The best order of 6 unequal ions in a quartic well

6 classical particles move on the x axis: 5 of kind A (charge q = 4, trap energy x⁴) and 1 of kind B (charge q = 9, trap energy 2.25x⁴). A pair at distance r adds qq′/r. Find the order in the ground state, and enclose its energy E₀.

Bounds, including the cost of other orders, are rounded outwards (lower ones down, upper ones up), and the closest rival's energy down and its slack up. Percentages come from the printed bounds.

In a fixed order each pair energy is convex in x′ − x, so it lies above its tangent at trial positions, a constant force qq′/r². The particles then decouple. With G the net force on one from the others, minimizing qx⁴/4 − Gx gives E ≥ E_trial − Σ [qx⁴/4 − Gx + ¾(G⁴/q)^(1/3)] for that whole order. Take AAAAAB at −2.221, −1.484, −0.746, 0.032, 0.823, 1.843. For each later particle, a row gives the distance, the pair energy and the force on that particle.
A₁ | 0.737, 21.709634, 29.457 | 1.475, 10.847458, 7.354 | 2.253, 7.101642, 3.152 | 3.044, 5.256242, 1.727 | 4.064, 8.858268, 2.18
A₂ | 0.738, 21.680217, 29.377 | 1.516, 10.55409, 6.962 | 2.307, 6.935414, 3.006 | 3.327, 10.820559, 3.252
A₃ | 0.778, 20.565553, 26.434 | 1.569, 10.197578, 6.499 | 2.589, 13.904983, 5.371
A₄ | 0.791, 20.22756, 25.572 | 1.811, 19.87852, 10.977
A₅ | 1.02, 35.294118, 34.602
particle | G | qx³ | slack
A₁ | −43.87 | −43.823 | 1.8×10⁻⁵
A₂ | −13.14 | −13.073 | 8.6×10⁻⁵
A₃ | −1.573 | −1.661 | 0.00058
A₄ | −0.001 | 0.0001 | 8.0×10⁻⁵
A₅ | 2.202 | 2.23 | 4.8×10⁻⁵
B₆ | 56.382 | 56.34 | 9.5×10⁻⁶
The rows' pair energies sum to 53.773244 + 49.99028 + 44.668114 + 40.10608 + 35.294118, and the trap adds 55.910092. The minimum for AAAAAB is therefore in [279.74110, 279.74193].

trial for AAAAAB | lower | upper | gap/E₀
equal spacing 0.8 from −2.3, matched to the equilibrium | 222 | 284 | 22%
equilibrium rounded to 0.1 | 266 | 281 | 5.4%
equilibrium rounded to 0.01 | 279.59 | 279.75 | 0.057%
equilibrium rounded to 0.001 | 279.74110 | 279.74193 | 0.00030%

The closest rival, AAAABA, taken at −2.206, −1.461, −0.709, 0.094, 1.175, 2.194, has the unbalanced forces −0.026, 0.0127, 0.0041, 0.0165, 0.0097, −0.0236, so it can't go below its energy less its slack, 279.7521 − 0.0008 = 279.7513. Certifying all 3 orders (up to reflection) at their equilibria, in interval arithmetic, took under 0.01 s.
rank | order | spacings | E, at least
1 | AAAAAB | 0.74, 0.74, 0.78, 0.79, 1.02 | 279.74188
2 | AAAABA | 0.75, 0.75, 0.80, 1.08, 1.02 | 279.7521
3 | AAABAA | 0.75, 0.77, 1.10, 1.04, 0.76 | 281.82
The first equilibrium's energy is at most 279.74189. So 279.74188 ≤ E₀ ≤ 279.74189, and the ground state is AAAAAB. Any inequivalent order costs at least 0.010 more, about 0.0036% of E₀.